One electron on the bare nuclei of C₂H₂FNO₄ (SMILES O=C(O)C(F)[N+](=O)[O-])

The 10 nuclei of C₂H₂FNO₄ are fixed by this idealized Z-matrix, in bohr and degrees:
O1
C2 O1 2.3
O3 C2 2.55 O1 119
C4 C2 2.85 O1 127 O3 −175
F5 C4 2.6 C2 115 O1 −160
N6 C4 2.8 C2 107 O1 −45
O7 N6 2.35 C4 117 C2 115
O8 N6 2.35 C4 118 C2 −65
H9 O3 1.85 C2 105 O1 5
H10 C4 2.05 C2 111 O1 75
One nonrelativistic electron in ℝ³ has H = −½Δ − Σ Zᵢ/rᵢ in atomic units. We enclose the deepest levels of this ion, C₂H₂FNO₄⁶¹⁺.

Bounds are rounded outwards (lower ones down, upper ones up). Percentages come from the printed numbers.

Near a nucleus Z, the other 9 attract by Φ + U₁ + U₂ + …, where the multipole Uₗ has the angular mean square (Mₗrˡ)²/(2l+1), so M₁ is the field. Its 1s level should be near e = −Z²/2 − Φ. Distances are shown rounded, but all sums use them unrounded.
O1: Φ = 6/2.3 + 8/4.18 + 6/4.62 + 9/6.75 + 7/5.40 + 8/6.60 + 8/6.16 + 1/4.15 + 1/5.47 ≈ 11.389, so e ≈ −43.389. The fields, 1.1 from C2, 0.46 from O3, 0.28 from C4, 0.24 from N6 and 5 more, combine to M₁ = 2.35; M₂ = 0.615 and M₃ = 0.222.
C2: Φ = 8/2.3 + 8/2.55 + 6/2.85 + 9/4.60 + 7/4.54 + 8/6.22 + 8/5.42 + 1/3.52 + 1/4.06 ≈ 15.511, so e ≈ −33.511. The fields, 1.5 from O1, 1.2 from O3, 0.74 from C4, 0.43 from F5 and 5 more, combine to M₁ = 0.473; M₂ = 0.814 and M₃ = 0.457.
O3: Φ = 8/4.18 + 6/2.55 + 6/4.53 + 9/5.08 + 7/6.65 + 8/8.55 + 8/7.14 + 1/1.85 + 1/5.66 ≈ 11.190, so e ≈ −43.190. The fields, 0.92 from C2, 0.46 from O1, 0.35 from F5, 0.29 from C4 and 5 more, combine to M₁ = 2.04; M₂ = 0.491 and M₃ = 0.191.
C4: Φ = 8/4.62 + 6/2.85 + 8/4.53 + 9/2.6 + 7/2.8 + 8/4.40 + 8/4.42 + 1/6.06 + 1/2.05 ≈ 15.849, so e ≈ −33.849. The fields, 1.3 from F5, 0.89 from N6, 0.74 from C2, 0.41 from O7 and 5 more, combine to M₁ = 1.31; M₂ = 0.327 and M₃ = 0.370.
F5: Φ = 8/6.75 + 6/4.60 + 8/5.08 + 6/2.6 + 7/4.26 + 8/6.06 + 8/5.05 + 1/6.88 + 1/3.81 ≈ 11.328, so e ≈ −51.828. The fields, 0.89 from C4, 0.39 from N6, 0.31 from O8, 0.31 from O3 and 5 more, combine to M₁ = 2.18; M₂ = 0.451 and M₃ = 0.128.
N6: Φ = 8/5.40 + 6/4.54 + 8/6.65 + 6/2.8 + 9/4.26 + 2×8/2.35 + 1/7.89 + 1/3.996 ≈ 15.448, so e ≈ −39.948. The fields, 1.4 from O7, 1.4 from O8, 0.77 from C4, 0.50 from F5 and 5 more, combine to M₁ = 0.563; M₂ = 0.805 and M₃ = 0.511.
O7: Φ = 8/6.60 + 6/6.22 + 8/8.55 + 6/4.40 + 9/6.06 + 7/2.35 + 8/4.17 + 1/9.72 + 1/4.57 ≈ 11.181, so e ≈ −43.181. The fields, 1.3 from N6, 0.46 from O8, 0.31 from C4, 0.25 from F5 and 5 more, combine to M₁ = 2.53; M₂ = 0.699 and M₃ = 0.244.
O8: Φ = 8/6.16 + 6/5.42 + 8/7.14 + 6/4.42 + 9/5.05 + 7/2.35 + 8/4.17 + 1/8.19 + 1/6.10 ≈ 11.848, so e ≈ −43.848. The fields, 1.3 from N6, 0.46 from O7, 0.35 from F5, 0.31 from C4 and 5 more, combine to M₁ = 2.51; M₂ = 0.648 and M₃ = 0.233.

Cutting space into disjoint balls and their exterior, with Neumann conditions, lowers every level. For a nucleus alone in a ball of radius d, the slopes of hydrogen's regular s and p solutions at Zd give floors, in units of Z²: F (d = 1.1) has its first two levels above −0.501×81 and −0.142×81; O (d = 0.7) has its first two levels above −0.503×64 and −0.181×64; N (d = 0.8) has its first two levels above −0.503×49 and −0.181×49; C (d = 0.8) has its first two levels above −0.509×36 and −0.193×36; H (d = 0.5) has no level under −3.056. In N6's ball the others attract by at most Σ Z/(distance − 0.8) ≈ 8/4.60 + 6/3.74 + 8/5.85 + 6/2 + 9/3.46 + 2×8/1.55 + 1/7.09 + 1/3.20, which rounds up to 21.1. The exterior's potential is harmonic, so it is lowest on some ball's surface. For each ball, here are that attraction, the floors under its first two levels, and the floor under the potential on its surface.
ball | others | first | second | surface
O1 | 13.9 | −46.1 | −25.5 | −25.4
C2 | 21.0 | −39.4 | −28.0 | −28.5
O3, O7 | 13.7 | −45.9 | −25.3 | −25.2
C4 | 21.1 | −39.5 | −28.1 | −28.6
F5 | 15.6 | −56.2 | −27.2 | −23.8
N6 | 21.1 | −45.8 | −30.0 | −29.9
O8 | 14.6 | −46.8 | −26.2 | −26.1
H10 (the worst H) | 17.0 | −20.1 | – | −19.0
So at most 8 levels lie under ρ = −30, set by N6's second level, and the ground energy is at least −56.2, against −1922 for the united atom.

With that count, Temple's lower bound lies about σ²/(−30 − e) under the energy of a trial function with variance σ². A plain 1s has σ² ≈ M₁²/Z² + 9M₂²/2Z⁴ + 45M₃²/Z⁶. The factor 1 + Σ Uₗ(1/(lZ²) + r/((l+1)Z)), over l ≤ L, cancels those multipoles and gains about 9M₁²/4Z⁴ + 15M₂²/2Z⁶ + 525M₃²/8Z⁸.
O1: σ² ≈ 2.35²/64 + 0.615²/910 + 0.222²/5825 ≈ 0.087, and with every remainder bounded it is at most 0.088, costing 0.088/13.4 = 0.0066. Polarizing gains 0.0030 + 1.1×10⁻⁵ + 1.9×10⁻⁷, and leaves σ² ≤ 0.00071, 8.6×10⁻⁵, 7.3×10⁻⁵ for L = 1, 2, 3.
C2: σ² ≈ 0.473²/36 + 0.814²/288 + 0.457²/1037 ≈ 0.0087, and with every remainder bounded it is at most 0.0090, costing 0.0090/3.51 = 0.0026. Polarizing gains 0.00039 + 0.00011 + 8.2×10⁻⁶, and leaves σ² ≤ 0.0027, 0.00027, 3.3×10⁻⁵ for L = 1, 2, 3.
O3: σ² ≈ 2.04²/64 + 0.491²/910 + 0.191²/5825 ≈ 0.065, and with every remainder bounded it is at most 0.066, costing 0.066/13.2 = 0.0050. Polarizing gains 0.0023 + 6.9×10⁻⁶ + 1.4×10⁻⁷, and leaves σ² ≤ 0.00044, 5.1×10⁻⁵, 4.2×10⁻⁵ for L = 1, 2, 3.
C4: σ² ≈ 1.31²/36 + 0.327²/288 + 0.370²/1037 ≈ 0.048, and with every remainder bounded it is at most 0.049, costing 0.049/3.85 = 0.013. Polarizing gains 0.0030 + 1.7×10⁻⁵ + 5.3×10⁻⁶, and leaves σ² ≤ 0.00047, 0.00026, 9.5×10⁻⁵ for L = 1, 2, 3.
F5: σ² ≈ 2.18²/81 + 0.451²/1458 + 0.128²/11810 ≈ 0.059, and with every remainder bounded it is at most 0.059, costing 0.059/21.8 = 0.0027. Polarizing gains 0.0016 + 2.9×10⁻⁶ + 2.5×10⁻⁸, and leaves σ² ≤ 0.00023, 2.2×10⁻⁵, 2.0×10⁻⁵ for L = 1, 2, 3.
N6: σ² ≈ 0.563²/49 + 0.805²/534 + 0.511²/2614 ≈ 0.0078, and with every remainder bounded it is at most 0.0079, costing 0.0079/9.95 = 0.00079. Polarizing gains 0.00030 + 4.1×10⁻⁵ + 3.0×10⁻⁶, and leaves σ² ≤ 0.0014, 0.00012, 6.8×10⁻⁶ for L = 1, 2, 3.
O7: σ² ≈ 2.53²/64 + 0.699²/910 + 0.244²/5825 ≈ 0.10, and with every remainder bounded it is at most 0.11, costing 0.11/13.2 = 0.0083. Polarizing gains 0.0035 + 1.4×10⁻⁵ + 2.3×10⁻⁷, and leaves σ² ≤ 0.00094, 0.00012, 9.7×10⁻⁵ for L = 1, 2, 3.
O8: σ² ≈ 2.51²/64 + 0.648²/910 + 0.233²/5825 ≈ 0.099, and with every remainder bounded it is at most 0.099, costing 0.099/13.8 = 0.0072. Polarizing gains 0.0035 + 1.2×10⁻⁵ + 2.1×10⁻⁷, and leaves σ² ≤ 0.00082, 0.00011, 9.4×10⁻⁵ for L = 1, 2, 3.

Lehmann's method treats the 8 functions together: if (H−λ)(H−ρ) is negative on the span of m of them, m levels lie between λ and ρ. Terms between sites are bounded by Cauchy–Schwarz. This and Ritz's upper bounds take 1.1 s of interval arithmetic. The table has each level's enclosure without polarization, its widths before rounding as L grows, and the best enclosure.
level | near | L=0 | widths at L=1, 2, 3 | best | width/Φ
1 | F5 | [−51.8308, −51.8280] | 1×10⁻⁵, 9×10⁻⁷, 8×10⁻⁷ | [−51.8297172, −51.8297164] | 7×10⁻⁶%
2 | O8 | [−43.8556, −43.8483] | 6×10⁻⁵, 7×10⁻⁶, 6×10⁻⁶ | [−43.851882, −43.851875] | 6×10⁻⁵%
3 | O1 | [−43.3955, −43.3889] | 5×10⁻⁵, 6×10⁻⁶, 5×10⁻⁶ | [−43.392040, −43.392035] | 4×10⁻⁵%
4 | O3 | [−43.1946, −43.1896] | 3×10⁻⁵, 3×10⁻⁶, 3×10⁻⁶ | [−43.191934, −43.191930] | 4×10⁻⁵%
5 | O7 | [−43.1891, −43.1813] | 7×10⁻⁵, 8×10⁻⁶, 6×10⁻⁶ | [−43.184914, −43.184906] | 7×10⁻⁵%
6 | N6 | [−39.94910, −39.94829] | 0.0001, 1×10⁻⁵, 7×10⁻⁷ | [−39.9486403, −39.9486394] | 6×10⁻⁶%
7 | C4 | [−33.862, −33.848] | 0.0001, 7×10⁻⁵, 2×10⁻⁵ | [−33.85182, −33.85179] | 0.0002%
8 | C2 | [−33.5135, −33.5108] | 0.0008, 8×10⁻⁵, 1×10⁻⁵ | [−33.51138, −33.51136] | 0.0001%

The O levels spread over at least 0.666, from O8 up to O7. The C levels spread over at least 0.340, from C4 up to C2. To more digits O7's e is in [−43.1813698, −43.1813697], so level 5 lies between 0.00353 and 0.00355 below it. The balls' −56.2 was 8.4% too low.